A donor in a parabolic wire and a parallel magnetic field

The confinement has ω_x = 0.1 and ω_y = 0.25, and B = 0.5 lies along z. In effective atomic units and without spin, H = ½(p + A)² + 0.005x² + 0.03125y² − 1/r, with A = (−(5/14)y, (1/7)x, 0). Enclose E, the second level with even parity under (x, y) → (−x, −y) and even parity under z → −z, in the 3D continuum.

Bounds, including intermediate ones, are rounded outwards (lower ones down, upper ones up), and each ε up to which W ≥ 0 is proved is rounded down. Gaps and percentages come from the printed numbers.

Expanded, H = H₀ − 1/r with H₀ = ½p² + (149/9800)x² + (149/1568)y² + (1/7)x p_y − (5/14)y p_x. Its normal modes have Ω⁴ − 0.3225Ω² + 0.000625 = 0, or Ω = 0.04416 and 0.5662, and motion along z is free. So its spectrum in the sector starts at E₀ ≈ 0.3052.

Giving 0.16p² to the attraction puts its level n = 2 at −0.125/0.32. Then H₀ − 0.16p² has Ω⁴ − 0.25195Ω² + 4.5356e-7 = 0, or Ω = 0.001342 and 0.5019, so it's at least 0.2516. Together, E ≥ −0.1391.

To prove E ≥ ε, show that H − ε has at most one negative eigenvalue. For a share t of the kinetic energy, write H − ε = [t(p² + λ²)/2 − 1/r] + W. The bracket is diagonal in the Sturmians, which are Coulomb functions with the common exponent λ and ⟨1/r⟩ = 1. Its entries are tλn − 1, with n = radial nodes + ℓ + 1, so only the first few are negative. If W ≥ 0, then W ≥ WP(PWP)⁻¹PW for any projector P (Aronszajn), and with P on a few Sturmians that leaves a finite matrix. For one function φ, with w = ⟨s, Wφ⟩ on each Sturmian s, the determinant changes sign, so that one negative eigenvalue is lifted, if ⟨φ, Wφ⟩ + Σw²/(tλn − 1) < 0. Sturmians left out of a table have w = 0.

Take t = 0.32, λ = 1.2 and ε = 0.018. Then H₀ − 0.16p² has Ω⁴ − 0.251953Ω² + 4.53561e-7 = 0, or Ω = 0.0013417 and 0.50195, so it's at least 0.25164. That is at least ε + tλ²/2 = 0.2484, so W ≥ 0. For the single Sturmian φ with nℓ, m = 2s, 0,
  Wφ = [1.632/r − 0.738 + (149/9800)x² + (149/1568)y² + (1/7)x p_y − (5/14)y p_x]φ.
The table has each operator's element between s and φ at λ = 1. By scaling, w is their sum with the weights −0.738/1.2 = −0.615, (149/9800)/1.2³ ≈ 0.0087987, (149/1568)/1.2³ ≈ 0.054992, (1/7)/1.2 ≈ 0.11905 and (−5/14)/1.2 ≈ −0.29762, plus 1.632 for s = φ.
s (nℓ, m) | overlap | x² | y² | x p_y | y p_x | w | tλn − 1 | w²/(tλn − 1)
1s, 0 | −√2/2 | −3√2/2 | −3√2/2 | 0 | 0 | 0.2996 | −0.616 | −0.1457
2s, 0 | 2 | 7 | 7 | 0 | 0 | 0.8485 | −0.232 | −3.103
3s, 0 | −√6/2 | −4√6 | −4√6 | 0 | 0 | 0.1282 | 0.152 | 0.1081
3d, 2 | 0 | −15√2/4 | 15√2/4 | −√2/2 | −√2/2 | 0.3712 | 0.152 | 0.9065
3d, 0 | 0 | 5√3/2 | 5√3/2 | 0 | 0 | 0.2762 | 0.152 | 0.5019
3d, −2 | 0 | −15√2/4 | 15√2/4 | √2/2 | √2/2 | 0.1187 | 0.152 | 0.09270
4s, 0 | 0 | 9√2/2 | 9√2/2 | 0 | 0 | 0.4060 | 0.536 | 0.3075
4d, 2 | 0 | 3√3 | −3√3 | √3/2 | √3/2 | −0.3947 | 0.536 | 0.2906
4d, 0 | 0 | −3√2 | −3√2 | 0 | 0 | −0.2706 | 0.536 | 0.1366
4d, −2 | 0 | 3√3 | −3√3 | −√3/2 | −√3/2 | −0.08538 | 0.536 | 0.01360
5s, 0 | 0 | −√10/2 | −√10/2 | 0 | 0 | −0.1009 | 0.92 | 0.01107
5d, 2 | 0 | −√42/4 | √42/4 | 0 | 0 | 0.07484 | 0.92 | 0.0061
5d, 0 | 0 | √7/2 | √7/2 | 0 | 0 | 0.08439 | 0.92 | 0.0077
5d, −2 | 0 | −√42/4 | √42/4 | 0 | 0 | 0.07484 | 0.92 | 0.0061
The last column and ⟨φ, Wφ⟩ = 0.8485 add up to −0.012 < 0. That lifts one of the two negative eigenvalues, so E ≥ 0.018.

Now P takes all Sturmians with n ≤ N. The upper bound is Rayleigh–Ritz's in the same shells, with its own λ, and both are checked in interval arithmetic.
N | functions | λ | t | lower | upper | gap/binding | seconds, given λ
2 | 2 | 1.1 | 0.32 | 0.058 | 0.51 | 2.4 | 0.02
3 | 6 | 1.1 | 0.3 | 0.073 | 0.190 | 0.62 | 0.02
5 | 19 | 1.1 | 0.273 | 0.094 | 0.133 | 0.21 | 0.03
7 | 44 | 1.5 | 0.154 | 0.1072 | 0.1192 | 0.063 | 0.04
10 | 110 | 1.5 | 0.148 | 0.1148 | 0.11664 | 0.0097 | 0.1
14 | 280 | 1.5 | 0.147 | 0.11602 | 0.116166 | 7.7e-4 | 0.6
17 | 489 | 2 | 0.087 | 0.116108 | 0.116132 | 1.3e-4 | 0.9
With E₀ ≈ 0.3051639, the binding energy obeys 0.189031 ≤ E₀ − E ≤ 0.189056, and relative gaps use its lower end. The earlier lower bounds fall short of the best upper one by 135% (shared kinetic energy) and 52% (one-function projection).

Keeping only the lowest angular momenta, at N = 14 and the same λ, with t searched afresh:
max ℓ | its weight in ψ at N = 17 (uncertified) | lower | upper
0 | 0.2518 | 0.00 | 0.41
2 | 0.6783 | 0.085 | 0.145
4 | 0.0597 | 0.1073 | 0.1222
6 | 0.0084 | 0.1136 | 0.1177
8 | 0.0015 | 0.11534 | 0.11657

At N = 14 and λ = 1.5, a small t leaves more Sturmians with tλn < 1, and a large t makes W ≥ 0 fail sooner:
t | 1/(tλ) | W ≥ 0 is proved up to ε = | lower
0.01 | 66.7 | 0.2923 | none found
0.04 | 16.7 | 0.2539 | none found
0.08 | 8.33 | 0.2027 | 0.11539
0.147 | 4.54 | 0.1164 | 0.11602
0.23 | 2.90 | 0.0090 | 0.008

The best Ritz function's moments (uncertified) are ⟨1/r⟩ ≈ 0.325, ⟨x²⟩ ≈ 7.06, ⟨y²⟩ ≈ 2.00, ⟨z²⟩ ≈ 6.11 and ⟨L_z⟩ ≈ −1.39.

Other levels, bounded the same way:
sector | level | lower | upper | level − E ≥ | ≤
even m, odd in z | 1 | 0.07443 | 0.07448 | −0.04171 | −0.04162
odd m, even in z | 1 | −0.01198 | −0.01197 | −0.12812 | −0.12807
odd m, odd in z | 1 | 0.17705 | 0.17756 | 0.06091 | 0.06146
even m, even in z | 1 | −0.42193 | −0.42190 | −0.53807 | −0.53800

Varying a factor on the confining frequencies:
factor | E₀ | binding at least | at most
0.3 | 0.2555 | 0.25402 | 0.25476
0.7 | 0.2784 | 0.21942 | 0.21947
1 | 0.3052 | 0.18903 | 0.18906
1.4 | 0.3500 | 0.1643 | 0.1656